10 repelling beads joined by 9 springs into a tree

Classical beads a to j move in a plane. Each of the springs ab, bc, cd, de, dh, ef, eg, hi, hj has the energy r²/2, and each of the 45 pairs of beads adds 1/r, r being their distance. Springs can cross. Enclose the lowest energy E₀.

Bounds are rounded outwards (lower ones down, upper ones up), the best c down, and energies in other dimensions up. Unless stated otherwise, gaps come from the printed bounds.

For any w > 0, 1/r ≥ m(w) − wr²/2 with m = (3/2)w^(1/3), and equality at w = 1/r³. Giving each pair a weight w leaves Σ m(w) plus a quadratic form in the positions, with the matrix Ω = L − L(w), where L is the springs' graph Laplacian and L(w) that of the weights. So Ω ⪰ 0 proves E₀ ≥ Σ m(w).

Equal weights. The degrees are 1, 2, 2, 3, 3, 1, 1, 3, 1, 1, and det(λ − L) = λ(λ − 1)²(λ² − 4λ + 1)(λ⁵ − 12λ⁴ + 51λ³ − 92λ² + 64λ − 10). Its lowest nonzero root, 0.21536, must cover the eigenvalue 10w of L(w), so w = 0.02153 (rounded down) and E₀ ≥ 18.77.

Paths. There are 9, 11, 11, 10, 4 pairs at graph distances D = 1, 2, 3, 4, 5. Try w = c/D³. By Cauchy–Schwarz a pair's r² is at most D times the sum of r² along a shortest path, so it loads each spring there by c/D², shared equally among such paths. The loads, divided by c, are
de dh: 1 + 4/4 + 7/9 + 7/16 + 2/25 = 3.2953
cd: 1 + 3/4 + 7/9 + 6/16 + 4/25 = 3.0628
bc: 1 + 2/4 + 3/9 + 6/16 + 4/25 = 2.3683
ef eg hi hj: 1 + 2/4 + 2/9 + 3/16 + 1/25 = 1.9497
ab: 1 + 1/4 + 1/9 + 2/16 + 4/25 = 1.6461
Loads up to 1 keep Ω ⪰ 0, so c ≈ 0.3035. The unrounded c gives m ≈ 1.0080, 0.5040, 0.3360, 0.2520, 0.2016 and E₀ ≥ 21.63. Testing Ω directly allows c = 0.4156, for 24.02.

Free weights. E is convex in the Gram matrix of the beads, so its minimum in 9 dimensions is easy to find, and its unrounded distances give the best w, here rounded down.
pairs | D | r | w | m | r in 2D
ab | 1 | 1.156 | 0.647 | 1.2974 | 1.16
bc | 1 | 1.352 | 0.404 | 1.1089 | 1.35
cd | 1 | 1.535 | 0.276 | 0.9766 | 1.53
de dh | 1 | 1.621 | 0.234 | 0.9243 | 1.63
ef eg hi hj | 1 | 1.242 | 0.521 | 1.2070 | 1.24
ac | 2 | 2.507 | 0.0634 | 0.5981 | 2.51
bd | 2 | 2.886 | 0.0415 | 0.5193 | 2.89
ce ch | 2 | 2.714 | 0.05 | 0.5526 | 2.71
df dg di dj | 2 | 2.637 | 0.0545 | 0.5687 | 2.67
eh | 2 | 2.845 | 0.0434 | 0.5271 | 2.89
fg ij | 2 | 1.793 | 0.173 | 0.8358 | 1.72
ad | 3 | 4.042 | 0.0151 | 0.3708 | 4.04
be bh | 3 | 3.929 | 0.0164 | 0.3811 | 3.92
cf cg ci cj | 3 | 3.601 | 0.0214 | 0.4164 | 3.27–3.92
ei ej fh gh | 3 | 3.732 | 0.0192 | 0.4017 | 3.48–4.09
ae ah | 4 | 5.024 | 0.00788 | 0.2985 | 5.02
bf bg bi bj | 4 | 4.707 | 0.00958 | 0.3186 | 4.22–5.16
fi fj gi gj | 4 | 4.533 | 0.0107 | 0.3305 | 3.67–5.27
af ag ai aj | 5 | 5.737 | 0.00529 | 0.2614 | 5.17–6.26
Ω has the diagonal 0.238, 0.836, 1.071, 1.981, 1.568, 0.175, 0.175, 1.568, 0.175, 0.175, and exact elimination finds only the positive pivots 0.238, 0.312, 0.247, 0.383, 0.780, 0.001, 0.001, 0.02, 0.0008. So E₀ ≥ 25.400. Weights of 14 digits (<0.01 s) give 25.414, and with the best of 150 descents in 2D,
25.414 ≤ E₀ ≤ 25.489.

Relative to the upper bound, the gap is 26% with equal weights, 15% with paths, 5.8% with the best c and 0.29% with free weights. The relaxed optimum spans 4 dimensions (numerically), with Σx² = 33.4, 23.0, 1.61, 1.61 along its principal axes. The trial has Σx² = 35.5, 24.8. Of the gap, from unrounded values, 0.7% is the quadratic form Ω, and the tangents lose 99.3%, led by the rows of fi (31.1%), cf (18.7%) and bf (17.6%). The best energies found in 1D (31.915) and in 3D (25.417) obey the same bound.